Sturm sequences for seven bosons that pair into molecules

Atoms a and molecules b are bosons with a†a + 2b†b = 7, and H = Ub†²b² + δb†b + g(b†a² + h.c.). Enclose the two lowest levels E₀ and E₁ for
  (a) U = 1, δ = 4, g = 2
  (b) U = −1, δ = 8, g = 2
  (c) U = 3, δ = −3, g = 1
  (d) U = 3, δ = 8, g = 1

Bounds are rounded outwards (lower ones down, upper ones up), and square roots are rounded up. Percentages come from the rounded numbers as printed, and are rounded up.

(a) In the states with k molecules, for k = 0 to 3, H is tridiagonal, and the squared element from k to k + 1 is cₖ = g²(k + 1)(7 − 2k)(6 − 2k). The diagonal is d = (0, 4, 10, 18), and c = (168, 160, 72). With √c ≤ (13, 12.7, 8.5), Gershgorin gives E₀ ≥ −21.7. Gaussian elimination writes H − E as a sum of squares, weighted by the pivots q₀ = d₀ − E and qₖ₊₁ = dₖ₊₁ − E − cₖ/qₖ. By Sylvester's law of inertia, as many are negative as there are levels below E. They are exact fractions, shown rounded:
E | pivots (rounded) | levels below E
−14.7 | 14.70, 7.27, 2.70, 5.99 | 0
−14.6 | 14.60, 7.09, 2.04, −2.64 | 1
2.7 | −2.70, 63.52, 4.78, 0.24 | 1
2.8 | −2.80, 61.20, 4.59, −0.50 | 2
So −14.7 < E₀ < −14.6 and 2.7 < E₁ < 2.8. E₁ − E₀ is 17.4 to within 0.6%.

(b) The diagonal is d = (0, 8, 14, 18), and c = (168, 160, 72). With √c ≤ (13, 12.7, 8.5), Gershgorin gives E₀ ≥ −17.7.
E | pivots (rounded) | levels below E
−12.4 | 12.40, 6.85, 3.05, 6.78 | 0
−12.3 | 12.30, 6.64, 2.21, −2.30 | 1
4.6 | −4.60, 39.92, 5.39, 0.05 | 1
4.7 | −4.70, 39.04, 5.20, −0.54 | 2
So −12.4 < E₀ < −12.3 and 4.6 < E₁ < 4.7. E₁ − E₀ is 17 to within 0.6%.

(c) The diagonal is d = (0, −3, 0, 9), and c = (42, 40, 18). With √c ≤ (6.5, 6.4, 4.3), Gershgorin gives E₀ ≥ −15.9.
E | pivots (rounded) | levels below E
−10.9 | 10.90, 4.05, 1.02, 2.18 | 0
−10.8 | 10.80, 3.91, 0.57, −11.63 | 1
−1 | 1.00, −44.00, 1.91, 0.57 | 1
−0.9 | 0.90, −48.77, 1.72, −0.56 | 2
So −10.9 < E₀ < −10.8 and −1 < E₁ < −0.9. E₁ − E₀ is 9.9 to within 1.1%.

(d) The diagonal is d = (0, 8, 22, 42), and c = (42, 40, 18). With √c ≤ (6.5, 6.4, 4.3), Gershgorin gives E₀ ≥ −6.5.
E | pivots (rounded) | levels below E
−4.1 | 4.10, 1.86, 4.55, 42.14 | 0
−4 | 4.00, 1.50, −0.67, 73.00 | 1
9.2 | −9.20, 3.37, 0.91, 13.10 | 1
9.3 | −9.30, 3.22, 0.26, −35.82 | 2
So −4.1 < E₀ < −4 and 9.2 < E₁ < 9.3. E₁ − E₀ is 13.3 to within 0.8%.